Four strictly correlated electrons in a power-law cloud with a dome-shaped core

In continuous three-dimensional space, four electrons have a density ρ that is the sum of a part ∝ √(1 − r²/4) for r < 2, holding 1, and a part ∝ (1 + r²/100)⁻⁵, holding 3. Pairs at distance d repel with w = 1/√(d² + 0.25). V is the least mean repulsion of any plan, a joint distribution of the 4 positions with density ρ.

Bounds on V are rounded outwards (lower ones down, upper ones up), and percentages come from the printed numbers unless stated otherwise.

A first bound uses only ∫r²ρ = 1·2 + 3·60 = 182. As Σ_{i<j} d² = 4Σ|r_i|² − |Σr_i|², the mean d² of the 6 pairs is at most (2/3)·182 ≈ 121, and since w is falling and convex in d², V is at least 6 times w at that d²: V ≥ 0.544.

Upper bounds. The mean number N(r) within r is 1, 2, … at r = 1.85, 4.84, 7.61. Cut ρ into 1600 thin shells of equal weight, deal them into 400 equally likely configurations, optimize each one's angles and rotate it at random. Placing electrons at N(r) = t, 1 + t, 2 + t, … for 0 < t < 1 gives V ≤ 0.77874, the zigzag t, 2 − t, 2 + t, 4 − t gives 0.75453, and annealing the deal gives 0.75285 (3 s).

Lower bounds. Suppose w ≥ g = u(r) + u(r′) + Σ_{l≤L} K_l(r, r′) P_l(cos θ) at all radii and mutual angles θ, where each kernel K_l is positive semidefinite. Summed over all pairs and self-pairs, its term is a sum of squared multipole moments, which average at least those of ρ (zero for l > 0). So V ≥ 3∫ρu + ½∬ρρK₀ − ½Σ∫ρK_l(r, r). A semidefinite program finds g in 18 radial splines, and interval arithmetic checks it everywhere, lowering it slightly where needed. Gaps to the best plan are relative to its repulsion:
L | unknowns | V ≥ | gap | time | g at r = r′ = 4.8
0 | 171 | 0.67377 | 11% | 4 s | 0.104
1 | 342 | 0.75167 | 0.16% | 5 s | 0.142 + 0.044 cos θ
2 | 513 | no gain | 0.16% | 6 s | 0.142 + 0.044 cos θ
3 | 684 | no gain | 0.16% | 8 s | 0.142 + 0.044 cos θ
Terms of g under 0.0005 in size are left out.

So 0.75167 ≤ V ≤ 0.75285. What follows is uncertified. In the best plan, multipole fluctuations account for 20% of the unrounded gap (l = 0) and 11% (l = 1). The rest is any other l, w − g on the plan's pairs, and discretization.

The bound's derivative approximates the Kantorovich potential v = δV/δρ; a trap −v would balance the repulsion. The last three columns are averages over the best plan, for an electron at r and for the count within r:
r | N(r) | ρ | v − v(13) | outward force | distance to nearest neighbour | count's variance
0.98 | 0.20 | 0.048 | 0.466 | 0.035 | 5.0 | 0.16
1.5 | 0.63 | 0.037 | 0.443 | 0.053 | 4.5 | 0.23
1.8 | 0.95 | 0.025 | 0.424 | 0.076 | 3.7 | 0.04
3.2 | 1.40 | 0.0024 | 0.331 | 0.063 | 4.5 | 0.24
4.3 | 1.79 | 0.0017 | 0.266 | 0.054 | 5.1 | 0.21
5.3 | 2.19 | 0.0011 | 0.215 | 0.047 | 5.8 | 0.40
6.4 | 2.61 | 0.00070 | 0.166 | 0.040 | 6.5 | 0.42
7.6 | 3.00 | 0.00040 | 0.122 | 0.034 | 7.4 | 0.41
9.3 | 3.40 | 0.00017 | 0.0727 | 0.025 | 9.2 | 0.24
13 | 3.82 | 2.8×10⁻⁵ | 0 | 0.015 | 12 | 0.15

How closely the rounded series for g follow w at r = r′ = 4.8:
θ | w | L = 1
15° | 0.741 | 0.185
30° | 0.395 | 0.180
45° | 0.270 | 0.173
60° | 0.207 | 0.164
75° | 0.170 | 0.153
90° | 0.147 | 0.142
105° | 0.131 | 0.131
120° | 0.120 | 0.120
150° | 0.108 | 0.104
180° | 0.104 | 0.098

Each program's dual is a relaxed pair distribution. In any plan 4 + 2⟨Σ_{i<j} P_l(cos θ)⟩ is a mean square, but these distributions need to keep it nonnegative only for l ≤ L:
l | L = 1 | plan
1 | 0.5 | 0.4
2 | 4 | 4
3 | 5 | 5
4 | 6 | 6
5 | 4 | 2.6
6 | 6 | 5

Some of the plan's configurations, as radii and angles from the outermost, with their repulsion before rounding:
6.5 at 0°, 5.7 at 118°, 5.5 at 117°, 0.77 at 86°: repulsion 0.792
11 at 0°, 5.1 at 131°, 4.1 at 116°, 1.1 at 20°: repulsion 0.740
13 at 0°, 5.4 at 141°, 3.5 at 107°, 1.4 at 35°: repulsion 0.726
16 at 0°, 5.2 at 145°, 3.2 at 102°, 1.6 at 38°: repulsion 0.703
9.3 at 0°, 8.0 at 175°, 2.0 at 90°, 1.7 at 85°: repulsion 0.777